Weighted clusters for a compass-type model on the star lattice, K = (−1, −1)

Spins 1/2 with Pauli matrices σ = (X, Y, Z) sit on the infinite star lattice (3.12²). Its 2D cell has six sites (A1 to A6), and A4(0,−1) is A4 shifted by (0,−1) cells. Each cell's nine bonds form two symmetry classes:
class 1, K₁ = −1: x-bonds A1–A2, A1–A6, A2–A6; y-bonds A3–A4, A3–A5, A4–A5 (making triangles)
class 2, K₂ = −1: z-bonds A1–A4(0,−1), A2–A3, A5–A6(1,0) (making dimers)
H = Σ K σᵞᵢσᵞⱼ counts each bond once. Here γ is the bond's own axis. Bound the ground-state energy per site, e.

Bounds are rounded outwards (lower ones down, upper ones up), and a tiny safety margin can shift even round values. Gaps and percentages come from the printed numbers.

Let k₁, k₂ be the means of ⟨σᵞσᵞ⟩ over each class. Then e = −k₁ − 0.5 k₂. A symmetry that permutes the bonds' axes permutes X, Y and Z with them, by a rotation that includes time reversal if the permutation is odd. A site's half of its bonds splits by axis into anticommuting sums, with norms (1, 0.5) at A1. Their squares add, so e ≥ −√(1² + 0.5²) ≥ −1.1181.

Any state bounds e from above. These repeat a unit along the given cell vectors, perhaps with commuting or disjoint gates on top, so that interval arithmetic can evaluate them on the infinite lattice.
optimized unit | repeated by | e ≤
six unentangled spins | (1,0) (0,1) | −1 + 10⁻⁶
six spins with 9 commuting gates exp(−iθSᶻSᶻ), one a bond, in local axes | (1,0) (0,1) | −1.0625 + 10⁻⁶
one 15-site and one 9-site cluster | (2,−4) (1,0) | −1.0309
one 12-site cluster joined by three 4-site gates | (1,0) (1,−2) | −1.0627

For Anderson's cluster bound, spread one cell's total couplings, −6 for k₁ and −3 for k₂, over the matching terms in a cluster, to make an operator W. Averaged over its symmetry copies, ⟨W⟩ = 6e in the ground state, so e ≥ λ/6 for its lowest eigenvalue λ. The weights can be tuned, and other terms added with weights that cancel over equivalent places, since neither changes that average. These are six of 39 clusters tried with tuned weights, each the best trade-off of bound and simplicity in its size range, except IV, picked as a weaker contrast:
I, A1 with its three neighbours: A1, A4(0,−1), A2, A6
II, a class-2 bond with its four neighbours and one further site: A1, A4(0,−1), A6, A2, A3(0,−1), A5(0,−1), A3
III, A1 with its three neighbours and four further sites: A1, A4(0,−1), A2, A6, A3(0,−1), A5(0,−1), A3, A5(−1,0)
IV, a class-1 bond with two of its three neighbours and four further sites: A1, A2, A3, A4(0,−1), A4, A3(0,−1), A1(0,1), A2(0,−1)
V, a class-2 bond with its four neighbours and four further sites: A1, A4(0,−1), A2, A6, A3(0,−1), A5(0,−1), A3, A2(0,−1), A5(−1,0), A6(1,−1)
VI, a class-1 triangle with its three neighbours and six further sites: A1, A2, A6, A3, A4(0,−1), A5(−1,0), A4, A5, A3(−1,0), A3(0,−1), A4(−1,0), A5(0,−1)

The table has certified lower bounds on e, with the number of free weights in brackets. The gap is from a row's best bound to the best trial state's energy, relative to that energy's magnitude, 1.0627.
cluster | sites | bonds by class | equal weights | tuned weights | added pair terms | added four-site terms | gap | seconds
I | 4 | 3+1 | −1.1667 | −1.0774 (1) | −1.0774 (4) | none free | 1.4% | 0.1
II | 7 | 6+2 | −1.1319 | −1.0670 (6) | −1.0670 (42) | not run | 0.40% | 0.4
III | 8 | 6+3 | −1.1054 | −1.0642 (4) | −1.0642 (27) | not run | 0.14% | 0.3
IV | 8 | 3+4 | −1.0767 | −1.0679 (2) | −1.0679 (21) | not run | 0.49% | 0.2
V | 10 | 6+5 | −1.0696 | −1.0641 (2) | −1.0641 (15) | not run | 0.13% | 0.5
VI | 12 | 12+3 | −1.1221 | −1.0641 (2) | −1.0641 (12) | not run | 0.13% | 2
On V, tuned weights close 80% of the gap from −1.0696 and added pair terms none.

Number the sites of III from 1 to 8. Each row's terms share its weight evenly.
for | terms | equal weight | mean in a ground state of that W | tuned weight
k₁ | 1–3, 1–4 | −2 | 0.834 | −3.9
k₁ | 2–5, 2–6 | −2 | 0.960 | −1.8
k₁ | 3–4 | −1 | 0.773 | −1.1
k₁ | 5–6 | −1 | 1.000 | 0.8
k₂ | 1–2 | −1 | 0.271 | −1.5
k₂ | 3–7, 4–8 | −2 | 0.500 | −1.5
Equal weights let k₁ be 0.773 on 3–4 but 1.000 on the equivalent 5–6. Tuning gives these two terms the weights −1.1 and 0.80, and both means become 0.932 in a mixture of the tuned W's lowest states. With these rounded weights, interval Cholesky factorization proves W ≥ −6.3853, so e ≥ −1.0643. The table's −1.0642 comes from a separate certificate, with the weights tuned to seven decimals.

The best lower bound is the table's entry for V with tuned weights, whose certificate isn't printed. So −1.0641 ≤ e ≤ −1.0627. Diagonalizing 12 sites with periods (1,0) (1,−2) gives an uncertified −1.0635.

Retuning cluster V, without added terms, at other values of K₂ gives these bounds, beside its uncertified means:
K₂ | e ≥ | k₁ | k₂
−1.75 | −1.2093 | 0.76 | 0.52
−1.5 | −1.1502 | 0.83 | 0.43
−1.25 | −1.1020 | 0.89 | 0.34
−0.75 | −1.0356 | 0.96 | 0.19
−0.5 | −1.0157 | 0.98 | 0.13
0 | −1.0001 | 1.00 | 0.00
Used as a trial state at another K₂, the original ground state has energy e + (0.5 k₂)(K₂ + 1), which can't be below that row's bound. Since e ≤ −1.0627, K₂ = −0.75 gives k₂ ≥ (−1.0356 + 1.0627)/0.125 ≥ 0.216 and K₂ = −1.25 gives k₂ ≤ (−1.1020 + 1.0627)/(−0.125) ≤ 0.315.